Two electrons on a ring with a barrier

Two electrons (ħ = m = 1) move in the continuum on a ring of circumference 6, with −3 ≤ x ≤ 3, in the potential v(x) = χ[−0.25, 0.25], where χ is 1 on its interval and 0 elsewhere. They have the softened Coulomb repulsion w(r) = 1/√(r² + 0.0625) along the chord r = (6/π)|sin(πΔx/6)|. E is the lowest singlet without flux. What does a flux Φ of half a quantum do?

Bounds, including those on w and one-electron levels, are rounded outwards (lower ones down, upper ones up). Gaps come from the printed numbers.

The lowest one-electron levels are:
Φ | orbital | free wavenumber | energy to first order in v | certified at least
0 | 1 | 0 | 0 + 0.083 | 0.057
0 | 2, 3 | ±(1/3)π | 0.548 + 0.083 ± 0.080 | 0.551, 0.704
0 | 4, 5 | ±(2/3)π | 2.193 + 0.083 ± 0.069 | 2.207, 2.351
½ | 1, 2 | ±(1/6)π | 0.137 + 0.083 ± 0.082 | 0.137, 0.269
Dropping w gives E ≥ 2 × 0.057 = 0.114, and w ≥ w(6/π) ≥ 0.519 raises that to 0.633.

A preliminary trial state gives E ≤ 0.99. Bazley's inequality w ≥ P[P(w + c)⁻¹P]⁻¹P − c holds for any projection P and shift c > 0. If P keeps the orbital products with energy under the cutoff 0.99 + c, all others stay at or above 0.99, and a finite matrix gives the bound. For the orbitals (1,1) alone, ⟨w⟩ ≈ 1.183 would become 1/0.9470 − 0.2 ≈ 0.856 at c = 0.2. The cutoff 1.19 keeps (1,1), (1,2), (1,3) and (2,2), where 1/(w + 0.2) ≈ [[0.947, 0, −0.103, −0.262], [0, 0.707, 0, 0], [−0.103, 0, 0.762, 0.075], [−0.262, 0, 0.075, 0.940]]. From unrounded entries and orbital energies, H becomes [[1.070, 0, 0.125, 0.312], [0, 1.824, 0, 0], [0.125, 0, 1.898, −0.071], [0.312, 0, −0.071, 2.060]], which gives 0.959. The final trial state's main configurations in the first eight orbitals have these uncertified weights.
orbitals | energy | in that matrix's lowest state | in the final trial state
(1,1) | 2 × 0.057 = 0.114 | 0.9006 | 0.8382
(2,2) | 2 × 0.551 = 1.102 | 0.0776 | 0.0938
(3,3) | 2 × 0.704 = 1.408 | left out | 0.0407
(1,3) | 0.057 + 0.704 = 0.761 | 0.0218 | 0.0263
(4,4) | 2 × 2.207 = 4.414 | left out | 0.0004
(5,5) | 2 × 2.351 = 4.702 | left out | 0.0003
all others | – | under 0.0005 | 0.0003

Rayleigh–Ritz gives upper bounds, and gaps are relative to w's effect, 0.868.
c | cutoff | states | lower | upper | gap | time
0.2 | 1.19 | 4 | 0.95 | 1.07 | 14% | 30 ms
3 | 3.99 | 12 | 0.9797 | 0.9863 | 0.76% | 30 ms
10 | 10.99 | 34 | 0.98167 | 0.98222 | 0.063% | 40 ms
30 | 30.99 | 94 | 0.981919 | 0.981983 | 0.0074% | 50 ms
So 0.981919 ≤ E ≤ 0.981983. The trial state has ⟨w⟩ ≈ 0.701 and largest natural occupations 1.719, 0.188, 0.091, 0.001.

The same method encloses the other states.
state | bound without w | main orbitals and weight | lower | upper | minus E
lowest triplet at Φ = 0 | 0.608 | (1,2), 99% | 1.238738 | 1.238761 | [0.256755, 0.256842]
lowest singlet at Φ = ½ | 0.274 | (1,1), 57% | 1.184306 | 1.184361 | [0.202323, 0.202442]
lowest triplet at Φ = ½ | 0.406 | (1,2), 99% | 1.042442 | 1.042472 | [0.060459, 0.060553]
The flux raises the ground state by between 0.060459 and 0.060553. The ground state is a singlet at Φ = 0 and a triplet at Φ = ½.

Other repulsions give:
w | ground state at Φ = 0 | at Φ = ½ | shift
0.1/√(r² + 0.0625) | singlet [0.22775, 0.22778] | singlet [0.40692, 0.40694] | [0.17914, 0.17919]
0.25/√(r² + 0.0625) | singlet [0.38130, 0.38134] | triplet [0.56943, 0.56945] | [0.18809, 0.18815]
0.5/√(r² + 0.0625) | singlet [0.60447, 0.60453] | triplet [0.72889, 0.72892] | [0.12436, 0.12445]
1.5/√(r² + 0.0625) | singlet [1.31735, 1.31741] | triplet [1.35022, 1.35027] | [0.03281, 0.03292]